Order of two Bloch levels at Γ in a tetragonal lattice with space group P4₂2₁2

A particle in the infinite continuum has H = −∇² + V, with

V = 0.8 C₁ + 0.6 C₂ + C₃
C₁ = cos x cos z + cos y cos z
C₂ = cos x sin 2z − cos y sin 2z
C₃ = sin x sin y cos 3z

The coordinates are the phases bᵢ·r of the cell's reciprocal basis, so ∇² = ∂x² + ∂y² + 0.25∂z², with energies in units of ħ²b₁²/2m. Reciprocal vectors G = (h, j, l) have integer entries, and |G|² = h² + j² + 0.25l².

At Bloch vector k = (0, 0, 0), sector A is even under (x, y, z) → (−x + π, y + π, −z + π), and odd under (y + π, −x + π, z + π). Sector B is even under (y, x, −z), and odd under (−x + π, y + π, −z + π). Bound their lowest levels, E_A and E_B, and Δ = E_B − E_A.

Bounds are rounded outwards (lower ones down, upper ones up). Percentages, and bounds on Δ for this V, come from the printed numbers.

Term by term V ≥ −(0.8×2 + 0.6×2 + 1×1) = −3.8, and subdividing the cell proves V ≥ v = −1.65.

Sector A has symmetrized waves of kinetic energy 0.25, 1.25, 2, …, of which 15 are needed.

function | kinetic energy t | mean square
f₁ = sin z | 0.25 | 1/2
f₂ = cos x cos z − cos y cos z | 1.25 | 1/2
f₃ = cos x sin 2z + cos y sin 2z | 2 | 1/2
f₄ = cos x cos y sin z | 2.25 | 1/8
f₅ = sin 3z | 2.25 | 1/2
f₆ = sin x sin y sin 2z | 3 | 1/8
f₇ = cos x cos 3z − cos y cos 3z | 3.25 | 1/2
f₈ = cos 2x − cos 2y | 4 | 1
f₉ = cos 2x sin z + cos 2y sin z | 4.25 | 1/2
f₁₀ = cos x cos y sin 3z | 4.25 | 1/8
f₁₁ = sin 2x sin y sin z + sin x sin 2y sin z | 5.25 | 1/4
f₁₂ = sin x sin y sin 4z | 6 | 1/8
f₁₃ = cos 2x sin 3z + cos 2y sin 3z | 6.25 | 1/2
f₁₄ = cos 2x cos 4z − cos 2y cos 4z | 8 | 1/2
f₁₅ = sin 2x sin y sin 5z + sin x sin 2y sin 5z | 11.25 | 1/4

C₁f₁ = (1/2) f₃
C₂f₁ = (1/2) f₂ − (1/2) f₇
C₃f₁ = −(1/2) f₆ + (1/2) f₁₂
Vf₁ = 0.3 f₂ + 0.4 f₃ − 0.5 f₆ − 0.3 f₇ + 0.5 f₁₂
C₁f₃ = (1/2) f₁ + f₄ + (1/2) f₅ + (1/4) f₉ + f₁₀ + (1/4) f₁₃
C₂f₃ = (1/4) f₈ − (1/4) f₁₄
C₃f₃ = −(1/4) f₁₁ + (1/4) f₁₅
Vf₃ = 0.4 f₁ + 0.8 f₄ + 0.4 f₅ + 0.15 f₈ + 0.2 f₉ + 0.8 f₁₀ − 0.25 f₁₁ + 0.2 f₁₃ − 0.15 f₁₄ + 0.25 f₁₅

So f₁ has energy θ = 0.25, and squared couplings (after normalization) w₂ = 0.3² = 0.09, w₃ = 0.4² = 0.16, w₆ = 0.5²/4 = 0.0625, w₇ = 0.3² = 0.09 and w₁₂ = 0.5²/4 = 0.0625. Orthogonal to f₁ and f₃, H ≥ t + v ≥ 1.25 − 1.65 = −0.4. So E = −0.543 is a lower bound if the Schur complement of H − E on f₁ and f₃ is nonnegative. Each other function lowers that by at most the product of its couplings over t + v − E, which leaves 1/2 × [[a, b], [b, c]], with
a = 0.793 − 0.09/0.143 − 0.0625/1.893 − 0.09/2.143 − 0.0625/4.893 ≥ 0.0758
c = 2.543 − 0.32/1.143 − 0.045/2.893 − 0.2/3.143 − 0.03125/4.143 − 0.04/5.143 − 0.0225/6.893 − 0.03125/10.143 ≥ 2.1621
b = 0.4
As a > 0 and ac ≥ b², E_A ≥ −0.543. From above, f₁ + u f₃ has energy (0.25 + 0.8 u + 2 u²)/(1 + u²), and u = −0.22 gives E_A ≤ 0.163.

Sector B starts at t = 0.25, 1, 1.25, …, of which eleven are needed.

function | t | mean square
g₁ = cos z | 0.25 | 1/2
g₂ = cos x + cos y | 1 | 1
g₃ = cos x sin z − cos y sin z | 1.25 | 1/2
g₄ = cos x cos 2z + cos y cos 2z | 2 | 1/2
g₅ = cos x cos y cos z | 2.25 | 1/8
g₆ = sin x sin y cos 2z | 3 | 1/8
g₇ = cos x sin 3z − cos y sin 3z | 3.25 | 1/2
g₈ = cos 2x cos z + cos 2y cos z | 4.25 | 1/2
g₉ = cos 2x sin 2z − cos 2y sin 2z | 5 | 1/2
g₁₀ = sin x sin y cos 4z | 6 | 1/8
g₁₁ = sin 2x sin y cos 3z + sin x sin 2y cos 3z | 7.25 | 1/4

C₁g₁ = (1/2) g₂ + (1/2) g₄
C₂g₁ = (1/2) g₃ + (1/2) g₇
C₃g₁ = (1/2) g₆ + (1/2) g₁₀
Vg₁ = 0.4 g₂ + 0.3 g₃ + 0.4 g₄ + 0.5 g₆ + 0.3 g₇ + 0.5 g₁₀
C₁g₂ = g₁ + 2 g₅ + (1/2) g₈
C₂g₂ = (1/2) g₉
C₃g₂ = (1/2) g₁₁
Vg₂ = 0.8 g₁ + 1.6 g₅ + 0.4 g₈ + 0.3 g₉ + 0.5 g₁₁

Here θ = 0.25, and w₂ = 0.4²×2 = 0.32, w₃ = 0.3² = 0.09, w₄ = 0.4² = 0.16, w₆ = 0.5²/4 = 0.0625, w₇ = 0.3² = 0.09 and w₁₀ = 0.5²/4 = 0.0625. Keeping g₁ and g₂, with E = −0.64 below 1.25 − 1.65:
a = 0.89 − 0.09/0.24 − 0.16/0.99 − 0.0625/1.99 − 0.09/2.24 − 0.0625/4.99 ≥ 0.269
c = 3.28 − 0.64/1.24 − 0.16/3.24 − 0.09/3.99 − 0.125/6.24 ≥ 2.671
b = 0.8
As a > 0 and ac ≥ b², E_B ≥ −0.64. From above, g₁ + u g₂ has energy (0.25 + 1.6 u + 2 u²)/(1 + 2 u²), and u = −0.38 gives E_B ≤ −0.05.

So far −0.803 ≤ Δ ≤ 0.493, which leaves the order open. Now let P project on a sector's n functions of least kinetic energy, listed above or not. Ritz's upper bound ignores the rest. Schur's lower bound keeps the couplings to them, but lowers V to −1.65 among them. Aronszajn's lowers W = V + 1.65 ≥ 0 to WP(PWP)⁻¹PW, and also bounds the second level, which Temple's inequality needs.

sector | n | Ritz (upper) | Schur | Aronszajn | Temple | (upper − best lower)/splitting | time
A | 1 | 0.25 | −0.57 | −0.49 | no bound | 282% | 5 ms
A | 3 | 0.09 | −0.07 | −0.05 | −0.53 | 53% | 7 ms
A | 7 | 0.034 | 0.007 | 0.008 | −0.068 | 9.9% | 9 ms
A | 18 | 0.0183 | 0.0148 | 0.0149 | −0.0009 | 1.3% | 8 ms
A | 40 | 0.01590 | 0.01555 | 0.01556 | 0.01259 | 0.13% | 12 ms
A | 88 | 0.0156041 | 0.0156021 | 0.0156021 | 0.0155689 | 0.00076% | 26 ms
B | 1 | 0.25 | −1.01 | −0.79 | no bound | 397% | 5 ms
B | 3 | −0.10 | −0.41 | −0.35 | −1.04 | 95% | 5 ms
B | 7 | −0.192 | −0.283 | −0.274 | −0.428 | 31% | 5 ms
B | 16 | −0.235 | −0.250 | −0.249 | −0.302 | 5.3% | 6 ms
B | 36 | −0.24606 | −0.24646 | −0.24645 | −0.24978 | 0.15% | 10 ms
B | 81 | −0.2463993 | −0.2464026 | −0.2464025 | −0.2464549 | 0.0012% | 23 ms

Hence −0.2620066 ≤ Δ ≤ −0.2620014, and B is lower. Among all the levels at this k (uncertified), E_A is band 3 and E_B is band 2.

First-order perturbation theory gives Δ = 0, missing the splitting. Second order gives 0.25 − 0.09/1 − 0.16/1.75 − 0.0625/2.75 − 0.09/3 − 0.0625/5.75 ≈ 0.00497 for A, which is provably too low, by about 4.1% of |Δ|. For B it gives 0.25 − 0.32/0.75 − 0.09/1 − 0.16/1.75 − 0.0625/2.75 − 0.09/3 − 0.0625/5.75 ≈ −0.42169, which is provably too low, by about 67% of |Δ|.

By Hellmann–Feynman, ⟨C⟩ is a level's slope in that term's amplitude. Every term has mean 0 in f₁ and g₁. The means in the converged states are uncertified, and the last column is proved.

term | mean in state A | in state B | Δ without the term
C₁ | −0.22 | −0.81 | [0.000625, 0.000626]
C₂ | −0.36 | −0.18 | [−0.316, −0.315]
C₃ | −0.06 | −0.05 | [−0.269, −0.268]

Removing C₁ reverses the order.